Four strictly correlated electrons in a dot of 11 squares

In the continuous plane, the density ρ is constant on unit squares, listed with their lowest corners: A (0,0) 0.3, B (1,0) 0.4, C (2,0) 0.25, D (0,1) 0.45, E (1,1) 0.55, F (2,1) 0.35, G (0,2) 0.2, H (1,2) 0.15, J (0,3) 0.5, K (1,3) 0.45, L (2,3) 0.4. Pairs at distance d repel with w = 1/d. V is the least mean repulsion of any plan, a joint distribution of the 4 positions with density ρ.

Bounds on V are rounded outwards (lower ones down, upper ones up). Gaps come from the printed numbers.

With ∫rρ = (5.55, 8.1) and ∫r²ρ ≈ 32.767, the mean d² of a pair is at most (2/3)(32.767 − 96.413/4) ≈ 5.776, which would need a fixed centre of mass. As w is falling and convex in d², V ≥ 2.496.

A plan on cell centres becomes a continuous one, with the same distances, when all particles slide together across their cells. This one gives V ≤ 3.051:
probability | cells | d² | repulsion, rounded
0.3 | AEJL | 2, 9, 13, 5, 5, 4 | 0.707 + 0.333 + 0.277 + 0.447 + 0.447 + 0.500 = 2.711
0.3 | BDFK | 2, 2, 9, 4, 5, 5 | 0.707 + 0.707 + 0.333 + 0.500 + 0.447 + 0.447 = 3.141
0.05 | BDHJ | 2, 4, 10, 2, 4, 2 | 0.707 + 0.500 + 0.316 + 0.707 + 0.500 + 0.707 = 3.437
0.05 | BEJL | 1, 10, 10, 5, 5, 4 | 1.000 + 0.316 + 0.316 + 0.447 + 0.447 + 0.500 = 3.026
0.05 | CDHJ | 5, 5, 13, 2, 4, 2 | 0.447 + 0.447 + 0.277 + 0.707 + 0.500 + 0.707 = 3.085
0.15 | CEGK | 2, 8, 10, 2, 4, 2 | 0.707 + 0.354 + 0.316 + 0.707 + 0.500 + 0.707 = 3.291
0.05 | CEGL | 2, 8, 9, 2, 5, 5 | 0.707 + 0.354 + 0.333 + 0.707 + 0.447 + 0.447 = 2.995
0.05 | DFHJ | 4, 2, 4, 2, 8, 2 | 0.500 + 0.707 + 0.500 + 0.707 + 0.354 + 0.707 = 3.475

For a lower bound, take any plan and round each coordinate up or down at random, independently and without bias, to a mesh of spacing h. That adds a variance of h²/6 on average, so if w″ ≤ κ the repulsion rises by at most κh²/6 for each pair and axis, or 2κh² in all. Lowering 1/d to (3c² − d²)/(2c³) for d < c makes κ = 2/c³. Whatever the plan, each cell's weight goes equally to its corners, giving node occupations m. So for any potential u on the nodes, the rounded plan costs at least the mesh bound, Σmu + min(repulsion − Σu), minimized over all their configurations. For h = 1 and c = 2.3, with an optimal u rounded:
y = 0, x = 0, 1, 2, 3: m = 0.075, 0.175, 0.1625, 0.0625; u = 0.081, 0.245, 0.186, 0
y = 1, x = 0, 1, 2, 3: m = 0.1875, 0.425, 0.3875, 0.15; u = 0.358, 0.55, 0.505, 0.219
y = 2, x = 0, 1, 2, 3: m = 0.1625, 0.3375, 0.2625, 0.0875; u = 0.462, 0.7, 0.608, 0.312
y = 3, x = 0, 1, 2, 3: m = 0.175, 0.325, 0.25, 0.1; u = 0.358, 0.55, 0.505, 0.197
y = 4, x = 0, 1, 2, 3: m = 0.125, 0.2375, 0.2125, 0.1; u = 0.103, 0.245, 0.186, 0
Rounded down, Σmu is 1.6047 and the minimum is 0.9077, with particles at (1, 0), (0, 2), (2, 3) and (2, 3).

Finer meshes, with upper bounds from sliding plans across cells of side h (the best of which stands for V in gap/V), give
h | nodes | c | mesh bound | 2κh², rounded up | V ≥ | V ≤ | gap/V | time
1 | 20 | 2.3 | 2.512 | 0.329 | 2.183 | 3.051 | 30% | 0.04 s
1/2 | 61 | 1.9 | 2.711 | 0.146 | 2.565 | 2.879 | 11% | 0.6 s
1/3 | 124 | 1.8 | 2.753 | 0.077 | 2.676 | 2.856 | 6.3% | 8 s

Averages over the finest plan (uncertified):
one electron in | the others' centre | nearest neighbour
A, around (0.5, 0.5) | (1.7, 2.5) | 1.6
B, around (1.5, 0.5) | (1.3, 2.6) | 1.5
C, around (2.5, 0.5) | (1.0, 2.4) | 1.7
D, around (0.5, 1.5) | (1.7, 2.2) | 1.5
E, around (1.5, 1.5) | (1.4, 2.2) | 1.6
F, around (2.5, 1.5) | (1.1, 2.1) | 1.6
G, around (0.5, 2.5) | (1.7, 1.9) | 1.7
H, around (1.5, 2.5) | (1.3, 1.9) | 1.6
J, around (0.5, 3.5) | (1.7, 1.7) | 1.9
K, around (1.5, 3.5) | (1.4, 1.4) | 1.9
L, around (2.5, 3.5) | (1.0, 1.7) | 2.0